LiH₂⁴⁺ as a scalene triangle: a lower bound from the local energy of a combination of Slater functions

An electron moves around these fixed nuclei, with positions (x, y, z) in bohr:
  1: charge 3 at (0, −0.1, 0)
  2: charge 1 at (0.9, 0.5, 0)
  3: charge 1 at (−0.2, 0.8, 0)
E is the ground-state energy. In atomic units, without the constant repulsion between the nuclei, H = −∇²/2 + V, where V is the sum over the nuclei of −(charge)/(distance from the nucleus). Write Δ for ∇².
A variational calculation with many Gaussians gives E ≈ −6.561 (computed). The task is to prove a lower bound without a basis set.

Terms that are alike share a coefficient, and are written as sums:
  Σ is over all the nuclei
  Σ_A is over nucleus 1
  Σ_C is over nucleus 3
  Σ_K is over the pair (1, 3), 0.92 apart
  Σ_L is over the pair (1, 2), 1.1 apart
  Σ_M is over the pair (2, 3), 1.1 apart
Inside a sum, a is the electron's distance from the first nucleus and b from the second. So |∇a| = 1 and Δa = 2/a, and c = ∇a·∇b is the cosine of the angle between the directions to the two nuclei. Also r² = x² + y² + z².

For a positive function P, which may have cusps but no kink across a surface, the local energy of φ = P is
  W = Hφ/φ = V − ΔP/(2P).
For any state ψ, integration by parts gives ⟨ψ|H − W|ψ⟩ = ∫|∇ψ − ψ∇φ/φ|²/2 ≥ 0, so E ≥ inf W (Barta's inequality). If P is a linear combination of fixed functions, W ≥ a given bound is one linear constraint on the coefficients for each point, so the best bound comes from linear programs, and needs no integrals. Only a few constraints are active. Adding a multiple of f to P changes W at the rate ((V − W)f − Δf/2)/P. The sum of these rates, weighted by the active constraints' Lagrange multipliers, is the rate at which the best bound starts to change, so it gives the coefficient's sign. The exception is an f that outgrows P far away, as a negative coefficient would then make P negative. Limits are for ε → 0⁺. Where W diverges, the constraint is that its leading coefficient is not negative, and the rates are those of that coefficient. The rates use the printed coefficients. Multipliers and optimized values are only computed. The multipliers add up to 1, apart from those where W diverges, and negligible ones are left out. “Proved” means that P > 0 and W ≥ the bound were verified for all configurations by interval arithmetic on boxes, with 1/r as a coordinate far away, and with each pole bounded through its coefficient. Proved bounds are rounded down, and the gaps and their percentages come from the bounds and E as printed.

Far away, W tends to −k²/2 if P falls off as exp(−kr), so the bound can only approach E if k ≤ √(−2E) ≈ 3.62. Start with equal orbitals on all the nuclei, P = Σ(exp(−3a)). At a nucleus, W has a pole with coefficient 3/P minus the charge. For one nucleus of each kind:
  nucleus 1: P ≈ 1.102, coefficient −0.278
  nucleus 2: P ≈ 1.072, coefficient 1.799
  nucleus 3: P ≈ 1.096, coefficient 1.737
A negative pole leaves W unbounded below, so this gives no bound.

Each new term comes from a scan of simple ones, with exponents and constants sized from the variational calculation. Every candidate in turn is added, with all the coefficients roughly optimized, and is set aside if that fails or makes them very large. One of the rest is picked by how close its bound comes to the computed E, with a penalty for a long formula. The other candidates shown are sampled afterwards, favouring those that gain, but leaving out any that beat it or nearly tie. Pairs of the candidates shown are tried too, though some may be skipped. A pair is kept only if it looks clearly better than those tried that include the term picked and have no tiny coefficient. The search also tries dropping a term that it added earlier. These tries are reported only when they are adopted.

Round 1. About 130 candidates are tried for a term βf, including these:
  f = Σ_L(exp(−5a − 5b)), Δf = Σ_L((−10/a − 10/b + 50 + 50c) exp(−5a − 5b)).
  f = Σ_L(exp(−1.5a − 3b)), Δf = Σ_L((−3/a − 6/b + 11.25 + 9c) exp(−1.5a − 3b)).
  f = Σ_K(exp(−2.4a − 0.6b)), Δf = Σ_K((−4.8/a − 1.2/b + 0.36(17 + 8c)) exp(−2.4a − 0.6b)).
  f = Σ_A(exp(−4a)), Δf = Σ_A((16 − 8/a) exp(−4a)).
  f = Σ_M(exp(−0.6a − 2.4b)), Δf = Σ_M((−1.2/a − 4.8/b + 0.36(17 + 8c)) exp(−0.6a − 2.4b)).
With all the coefficients optimized again:
  f | best β | bound
  Σ_L(exp(−5a − 5b)) | 51 | −11.5
  Σ_L(exp(−1.5a − 3b)) | no bound
  Σ_K(exp(−2.4a − 0.6b)) | −0.89 | −12.7
  Σ_A(exp(−4a)) | 1.6 | −8.6
  Σ_M(exp(−0.6a − 2.4b)) | no bound
Keep Σ_A(exp(−4a)), so that P = Σ(exp(−3a)) + β Σ_A(exp(−4a)).
With β = 2, E ≥ −8.7 is proved, which leaves a gap of 2.1 to the computed E.
At the optimum, the active constraint is:
  (1) (0.16, 0.3, 0), 0.43 from nucleus 1: multiplier 1

Round 2. About 130 candidates are tried for a term γf, including these:
  f = Σ_L(exp(−3a)/(0.5 + b)), Δf = Σ_L((−6/(a(0.5 + b)) + 9/(0.5 + b) − 2/(b(0.5 + b)²) + 6c/(0.5 + b)² + 2/(0.5 + b)³) exp(−3a)).
  f = Σ_L(exp(−1.5a − 1.5b)/(a + b)), Δf = Σ_L((−3/(a(a + b)) − 3/(b(a + b)) + 4.5(1 + c)/(a + b) − 2/(a(a + b)²) − 2/(b(a + b)²) + 6(1 + c)/(a + b)² + 4(1 + c)/(a + b)³) exp(−1.5a − 1.5b)).
  f = Σ_A(a³ exp(−3a)), Δf = Σ_A((12a − 24a² + 9a³) exp(−3a)). It outgrows P far away, so γ ≥ 0.
  f = Σ_L((a − b)² exp(−1.5a − 1.5b)), Δf = Σ_L((4(a − b)/a − 3(a − b)²/a − 4(a − b)/b − 3(a − b)²/b + 4(1 − c) + 4.5(1 + c)(a − b)²) exp(−1.5a − 1.5b)).
  f = Σ_C(exp(−3a)), Δf = Σ_C((9 − 6/a) exp(−3a)).
  f = Σ_K(exp(−2.4a − 0.6b)).
With all the coefficients optimized again:
  f | rate at (1) | best γ | bound
  Σ_L(exp(−3a)/(0.5 + b)) | 0.74 | 5.8 | −7.86
  Σ_L(exp(−1.5a − 1.5b)/(a + b)) | 0.74 | 1.4 | −8.41
  Σ_A(a³ exp(−3a)) | −0.25 | no gain (meaning under about 1% of what is left to gain)
  Σ_L((a − b)² exp(−1.5a − 1.5b)) | −0.40 | −1.2 | −8.47
  Σ_C(exp(−3a)) | −0.16 | −0.82 | −8.36
  Σ_K(exp(−2.4a − 0.6b)) | 0.82 | 6.9 | −7.48
Keep Σ_K(exp(−2.4a − 0.6b)), so that P = Σ(exp(−3a)) + β Σ_A(exp(−4a)) + γ Σ_K(exp(−2.4a − 0.6b)).
With γ = 7 and β = 3, E ≥ −7.5 is proved, which leaves a gap of 0.94.

Round 3. About 130 candidates are tried for a term δf, including these:
  f = Σ_M(exp(−3b)/(1 + a)), Δf = Σ_M((−6/(b(1 + a)) + 9/(1 + a) − 2/(a(1 + a)²) + 6c/(1 + a)² + 2/(1 + a)³) exp(−3b)).
  f = Σ_L(exp(−2a − 2b)), Δf = Σ_L((−4/a − 4/b + 8 + 8c) exp(−2a − 2b)).
  f = Σ_L(exp(−2.4a − 0.6b)), Δf = Σ_L((−4.8/a − 1.2/b + 0.36(17 + 8c)) exp(−2.4a − 0.6b)).
  f = Σ_M(exp(−3b)/(0.5 + a)), Δf = Σ_M((−6/(b(0.5 + a)) + 9/(0.5 + a) − 2/(a(0.5 + a)²) + 6c/(0.5 + a)² + 2/(0.5 + a)³) exp(−3b)).
With all the coefficients optimized again:
  f | best δ | bound
  Σ_M(exp(−3b)/(1 + a)) | −1.4 | −7.44
  Σ_L(exp(−2a − 2b)) | 2.7 | −7.13
  Σ_L(exp(−2.4a − 0.6b)) | 6.2 | −6.94
  Σ_M(exp(−3b)/(0.5 + a)) | −0.83 | −7.46
Keep Σ_L(exp(−2.4a − 0.6b)), so that P = Σ(exp(−3a)) + β Σ_A(exp(−4a)) + γ Σ_K(exp(−2.4a − 0.6b)) + δ Σ_L(exp(−2.4a − 0.6b)).
With δ = 6, γ = 7 and β = 7.4, E ≥ −6.95 is proved, which leaves a gap of 0.39.
At the optimum, the active constraints are:
  (1) (−0.09, −0.4, 0), 0.31 from nucleus 1: multiplier 0.69
  (2) (0.25, 0.58, 0), 0.50 from nucleus 3: multiplier 0.31

Round 4. So far k = 3. Try other values in P = Σ(exp(−ka)) + β Σ_A(exp(−4a)) + γ Σ_K(exp(−0.8ka − 0.2kb)) + δ Σ_L(exp(−0.8ka − 0.2kb)), optimizing the coefficients for each:
  k = 2.6: −7.04
  k = 2.8: −6.93
  k = 3: −6.94
  k = 3.1: −6.97
  k = 3.4: −7.11
  k = 3.6: −7.32
Keep k = 2.8, so that P = Σ(exp(−2.8a)) + β Σ_A(exp(−4a)) + γ Σ_K(exp(−2.24a − 0.56b)) + δ Σ_L(exp(−2.24a − 0.56b)).
With δ = 6, γ = 9 and β = 10.7, E ≥ −6.94 is proved, which leaves a gap of 0.38.
At the optimum, the active constraints are:
  (1) (−0.01, −0.37, 0), 0.27 from nucleus 1: multiplier 0.61
  (2) (0.04, 0.54, 0), 0.35 from nucleus 3: multiplier 0.21
  (3) (0.39, 0.4, 0), 0.52 from nucleus 2: multiplier 0.18

Round 5. About 120 candidates are tried for a term ηf, including these:
  f = Σ_A(a² exp(−4a)), Δf = Σ_A((6 − 24a + 16a²) exp(−4a)).
  f = Σ_A(a² exp(−10a)), Δf = Σ_A((6 − 60a + 100a²) exp(−10a)).
  f = Σ_K(exp(−1.4a − 1.4b)), Δf = Σ_K((−2.8/a − 2.8/b + 3.92(1 + c)) exp(−1.4a − 1.4b)).
  f = z² exp(−2.8√(0.5 + r²))/(0.5 + r²), Δf = (2/(0.5 + r²) − 19.6z²/((0.5 + r²)√(0.5 + r²)) − 14z²/(0.5 + r²)² + 7.84r²z²/(0.5 + r²)² + 14r²z²/((0.5 + r²)²√(0.5 + r²)) + 8r²z²/(0.5 + r²)³) exp(−2.8√(0.5 + r²)).
With all the coefficients optimized again:
  f | rates at (1), (2), (3) | weighted sum | best η | bound
  Σ_A(a² exp(−4a)) | −0.031, 0.013, 0.019 | −0.013 | −5.2 | −6.86
  Σ_A(a² exp(−10a)) | 0.0083, −0.0020, −0.0020 | 0.0043 | 12 | −6.89
  Σ_K(exp(−1.4a − 1.4b)) | −0.052, 0.23, 0.037 | 0.023 | 1.2 | −6.92
  z² exp(−2.8√(0.5 + r²))/(0.5 + r²) | −0.020, −0.025, −0.025 | −0.022 | −2.0 | −6.89
Keep Σ_A(a² exp(−4a)), so that P = Σ(exp(−2.8a)) + β Σ_A(exp(−4a)) + γ Σ_K(exp(−2.24a − 0.56b)) + δ Σ_L(exp(−2.24a − 0.56b)) + η Σ_A(a² exp(−4a)).
With η = −5, δ = 5, γ = 7 and β = 6, E ≥ −6.87 is proved, which leaves a gap of 0.31.
At the optimum, the active constraints are:
  (1) (−0.11, −0.45, 0), 0.37 from nucleus 1: multiplier 0.87
  (2) (0.21, 0.48, 0), 0.52 from nucleus 3: multiplier 0.13
  (3) (ε, −0.1, 0), on nucleus 1: the coefficient of 1/ε in W, multiplier 0.095

Round 6. About 120 candidates are tried for a term ζf, including these:
  f = Σ_L((a² − b²) exp(−4a)), Δf = Σ_L((−24a + 8b²/a + 16a² − 16b² + 16bc) exp(−4a)).
  f = y² exp(−2.8√(0.2 + r²))/(0.2 + r²), Δf = (2/(0.2 + r²) − 19.6y²/((0.2 + r²)√(0.2 + r²)) − 14y²/(0.2 + r²)² + 7.84r²y²/(0.2 + r²)² + 14r²y²/((0.2 + r²)²√(0.2 + r²)) + 8r²y²/(0.2 + r²)³) exp(−2.8√(0.2 + r²)).
  f = x exp(−4√(0.2 + r²)), Δf = (16r²x/(0.2 + r²) + 4r²x/((0.2 + r²)√(0.2 + r²)) − 20x/√(0.2 + r²)) exp(−4√(0.2 + r²)).
With all the coefficients optimized again:
  f | rates at (1), (2), (3) | weighted sum | best ζ | bound
  Σ_L((a² − b²) exp(−4a)) | −0.38, 0.20, −0.082 | −0.31 | −0.34 | −6.82
  y² exp(−2.8√(0.2 + r²))/(0.2 + r²) | 0.23, 0.24, −0.0028 | 0.23 | 0.84 | −6.79
  x exp(−4√(0.2 + r²)) | −0.014, 0.030, 0 | −0.0083 | −0.96 | −6.86
Keep y² exp(−2.8√(0.2 + r²))/(0.2 + r²), so that P = Σ(exp(−2.8a)) + β Σ_A(exp(−4a)) + γ Σ_K(exp(−2.24a − 0.56b)) + δ Σ_L(exp(−2.24a − 0.56b)) + η Σ_A(a² exp(−4a)) + ζy² exp(−2.8√(0.2 + r²))/(0.2 + r²).
With ζ = 0.8, η = −9, δ = 9, γ = 12 and β = 10, E ≥ −6.8 is proved, which leaves a gap of 0.24.

In all, P = Σ(exp(−2.8a)) + 10 Σ_A(exp(−4a)) + 12 Σ_K(exp(−2.24a − 0.56b)) + 9 Σ_L(exp(−2.24a − 0.56b)) − 9 Σ_A(a² exp(−4a)) + 0.8y² exp(−2.8√(0.2 + r²))/(0.2 + r²)
gives E ≥ −6.8. The gap is 3.6% of the binding energy, −E.